A ground-state mean from energy bounds: an Ising model with transverse fields on some sites on a triangle

Each site has a spin ½ with Pauli matrices X, Y, Z, and a string is a product of these. Enclose ⟨O⟩ in any ground state, for
  (a) H = −2Z₁Z₂ − Z₁Z₃ − Z₂Z₃ − 2X₂ − 2X₃
    O = X₂ + X₃
  (b) H = −2Z₁Z₂ − 2Z₁Z₃ − 2Z₂Z₃ − 3X₂ − 4X₃
    O = Z₁Z₃
  (c) H = −Z₁Z₂ − Z₁Z₃ − Z₂Z₃ − X₂ − 2X₃
    O = X₂ + X₃
  (d) H = −Z₁Z₂ − Z₁Z₃ − Z₂Z₃ − X₂ − X₃
    O = Z₂Z₃

Bounds are rounded outwards (lower ones down, upper ones up). Percentages come from the rounded numbers as printed.

(a) For an upper bound, take the state (unnormalized, with Z = 1 on ↑):
  7|↑↑↑⟩ + 3|↑↑↓⟩ + 2|↑↓↑⟩ + |↑↓↓⟩ on sites 1, 2 and 3, with ⟨X₂⟩ = 34/63, ⟨X₃⟩ = 46/63, ⟨Z₁Z₂⟩ = 53/63, ⟨Z₁Z₃⟩ = 43/63, ⟨Z₂Z₃⟩ = 37/63
This gives ⟨H⟩ = −2·(53/63) − 43/63 − 37/63 − 2·(34/63) − 2·(46/63) = −346/63 ≤ −5.4920.

If K = H + λO has ⟨K⟩ ≥ L in every state, then in a ground state λ⟨O⟩ is at least L minus the trial energy.

For λ = 1, K = −2Z₁Z₂ − Z₁Z₃ − Z₂Z₃ − X₂ − X₃. On any set of mutually anticommuting strings P, Σ⟨P⟩² ≤ 1, because the operator Σ⟨P⟩P has the mean Σ⟨P⟩² and squares to that same number. These inequalities can be added with weights. The weighted sets
  2 × {Z₁Z₂, X₂}
  1 × {Z₁Z₃, X₃}
  1 × {Z₂Z₃, X₃}
add up to 2⟨Z₁Z₂⟩² + ⟨Z₁Z₃⟩² + ⟨Z₂Z₃⟩² + 2⟨X₂⟩² + 2⟨X₃⟩² ≤ 4. By Cauchy–Schwarz, with each squared coupling divided by its coefficient in that sum,
  ⟨K⟩² ≤ 4·(4/2 + 1 + 1 + 1/2 + 1/2) = 20,
so ⟨O⟩ ≥ (−√20 + 5.492) ≥ 1.019.

For λ = −3/2, K = −2Z₁Z₂ − Z₁Z₃ − Z₂Z₃ − (7/2)X₂ − (7/2)X₃. The weighted sets
  2 × {Z₁Z₂, X₂}
  1 × {Z₁Z₃, X₃}
  1 × {Z₂Z₃, X₃}
add up to 2⟨Z₁Z₂⟩² + ⟨Z₁Z₃⟩² + ⟨Z₂Z₃⟩² + 2⟨X₂⟩² + 2⟨X₃⟩² ≤ 4. By Cauchy–Schwarz,
  ⟨K⟩² ≤ 4·(4/2 + 1 + 1 + (49/4)/2 + (49/4)/2) = 65,
so ⟨O⟩ ≤ (√65 − 5.492)/(3/2) ≤ 1.714.

Hence 1.019 ≤ ⟨O⟩ ≤ 1.714, which is 17% of [−2, 2]. Numerically (uncertified) ⟨O⟩ ≈ 1.362.

(b) For an upper bound, take the state:
  7|↑↑↑⟩ + 3|↑↑↓⟩ + 3|↑↓↑⟩ + 2|↑↓↓⟩ on sites 1, 2 and 3, with ⟨X₂⟩ = ⟨X₃⟩ = 54/71, ⟨Z₁Z₂⟩ = ⟨Z₁Z₃⟩ = 45/71, ⟨Z₂Z₃⟩ = 35/71
This gives ⟨H⟩ = −2·(45/71) − 2·(45/71) − 2·(35/71) − 3·(54/71) − 4·(54/71) = −628/71 ≤ −8.8450.

For λ = 2, K = −2Z₁Z₂ − 2Z₂Z₃ − 3X₂ − 4X₃. The weighted sets
  4 × {Z₁Z₂, X₂}
  5 × {Z₂Z₃, X₃}
add up to 4⟨Z₁Z₂⟩² + 5⟨Z₂Z₃⟩² + 4⟨X₂⟩² + 5⟨X₃⟩² ≤ 9. By Cauchy–Schwarz,
  ⟨K⟩² ≤ 9·(4/4 + 4/5 + 9/4 + 16/5) = 261/4,
so ⟨O⟩ ≥ (−√(261/4) + 8.845)/2 ≥ 0.383.

For λ = −4, K = −2Z₁Z₂ − 6Z₁Z₃ − 2Z₂Z₃ − 3X₂ − 4X₃. The weighted sets
  1 × {Z₁Z₂, X₂}
  3 × {Z₁Z₃, X₃}
  1 × {Z₂Z₃, X₂}
add up to ⟨Z₁Z₂⟩² + 3⟨Z₁Z₃⟩² + ⟨Z₂Z₃⟩² + 2⟨X₂⟩² + 3⟨X₃⟩² ≤ 5. By Cauchy–Schwarz,
  ⟨K⟩² ≤ 5·(4 + 36/3 + 4 + 9/2 + 16/3) = 895/6,
so ⟨O⟩ ≤ (√(895/6) − 8.845)/4 ≤ 0.843.

Hence 0.383 ≤ ⟨O⟩ ≤ 0.843, which is 23% of [−1, 1]. Numerically ⟨O⟩ ≈ 0.629.

(c) For an upper bound, take the state:
  7|↑↑↑⟩ + 3|↑↑↓⟩ + 2|↑↓↑⟩ + |↑↓↓⟩ on sites 1, 2 and 3, with ⟨X₂⟩ = 34/63, ⟨X₃⟩ = 46/63, ⟨Z₁Z₂⟩ = 53/63, ⟨Z₁Z₃⟩ = 43/63, ⟨Z₂Z₃⟩ = 37/63
This gives ⟨H⟩ = −53/63 − 43/63 − 37/63 − 34/63 − 2·(46/63) = −37/9 ≤ −4.1111.

For λ = 1/2, K = −Z₁Z₂ − Z₁Z₃ − Z₂Z₃ − (1/2)X₂ − (3/2)X₃. The weighted sets
  1 × {Z₁Z₂, X₂}
  1 × {Z₁Z₃, X₃}
  1 × {Z₂Z₃, X₃}
add up to ⟨Z₁Z₂⟩² + ⟨Z₁Z₃⟩² + ⟨Z₂Z₃⟩² + ⟨X₂⟩² + 2⟨X₃⟩² ≤ 3. By Cauchy–Schwarz,
  ⟨K⟩² ≤ 3·(1 + 1 + 1 + (1/4)/1 + (9/4)/2) = 105/8,
so ⟨O⟩ ≥ (−√(105/8) + 37/9)/(1/2) ≥ 0.976.

For λ = −1, K = −Z₁Z₂ − Z₁Z₃ − Z₂Z₃ − 2X₂ − 3X₃. The weighted sets
  5 × {Z₁Z₂, X₂}
  5 × {Z₁Z₃, X₃}
  1 × {Z₂Z₃, X₂}
  4 × {Z₂Z₃, X₃}
add up to 5⟨Z₁Z₂⟩² + 5⟨Z₁Z₃⟩² + 5⟨Z₂Z₃⟩² + 6⟨X₂⟩² + 9⟨X₃⟩² ≤ 15. By Cauchy–Schwarz,
  ⟨K⟩² ≤ 15·(1/5 + 1/5 + 1/5 + 4/6 + 9/9) = 34,
so ⟨O⟩ ≤ (√34 − 37/9) ≤ 1.720.

Hence 0.976 ≤ ⟨O⟩ ≤ 1.720, which is 19% of [−2, 2]. Numerically ⟨O⟩ ≈ 1.282.

(d) For an upper bound, take these blocks side by side:
  |↓↑⟩ + 4|↓↓⟩ on sites 1 and 3, with ⟨Z₁⟩ = −1, ⟨X₃⟩ = 8/17, ⟨Z₃⟩ = −15/17, ⟨Z₁Z₃⟩ = 15/17
  |↑⟩ + 4|↓⟩ on site 2, with ⟨X₂⟩ = 8/17, ⟨Z₂⟩ = −15/17
A term's mean is the product of its parts' means in the blocks. This gives ⟨H⟩ = −(−1)·(−15/17) − 15/17 − (−15/17)·(−15/17) − 8/17 − 8/17 = −1007/289 ≤ −3.4844.

For λ = 1, K = −Z₁Z₂ − Z₁Z₃ − X₂ − X₃. The weighted sets
  1 × {Z₁Z₂, X₂}
  1 × {Z₁Z₃, X₃}
add up to ⟨Z₁Z₂⟩² + ⟨Z₁Z₃⟩² + ⟨X₂⟩² + ⟨X₃⟩² ≤ 2. By Cauchy–Schwarz,
  ⟨K⟩² ≤ 2·(1 + 1 + 1 + 1) = 8,
so ⟨O⟩ ≥ (−√8 + 3.4844) ≥ 0.655.

For λ = −3, K = −Z₁Z₂ − Z₁Z₃ − 4Z₂Z₃ − X₂ − X₃. The weighted sets
  1 × {Z₁Z₂, X₂}
  1 × {Z₁Z₃, X₃}
  2 × {Z₂Z₃, X₂}
  2 × {Z₂Z₃, X₃}
add up to ⟨Z₁Z₂⟩² + ⟨Z₁Z₃⟩² + 4⟨Z₂Z₃⟩² + 3⟨X₂⟩² + 3⟨X₃⟩² ≤ 6. By Cauchy–Schwarz,
  ⟨K⟩² ≤ 6·(1 + 1 + 16/4 + 1/3 + 1/3) = 40,
so ⟨O⟩ ≤ (√40 − 3.4844)/3 ≤ 0.947.

Hence 0.655 ≤ ⟨O⟩ ≤ 0.947, which is 15% of [−1, 1]. Numerically ⟨O⟩ ≈ 0.785.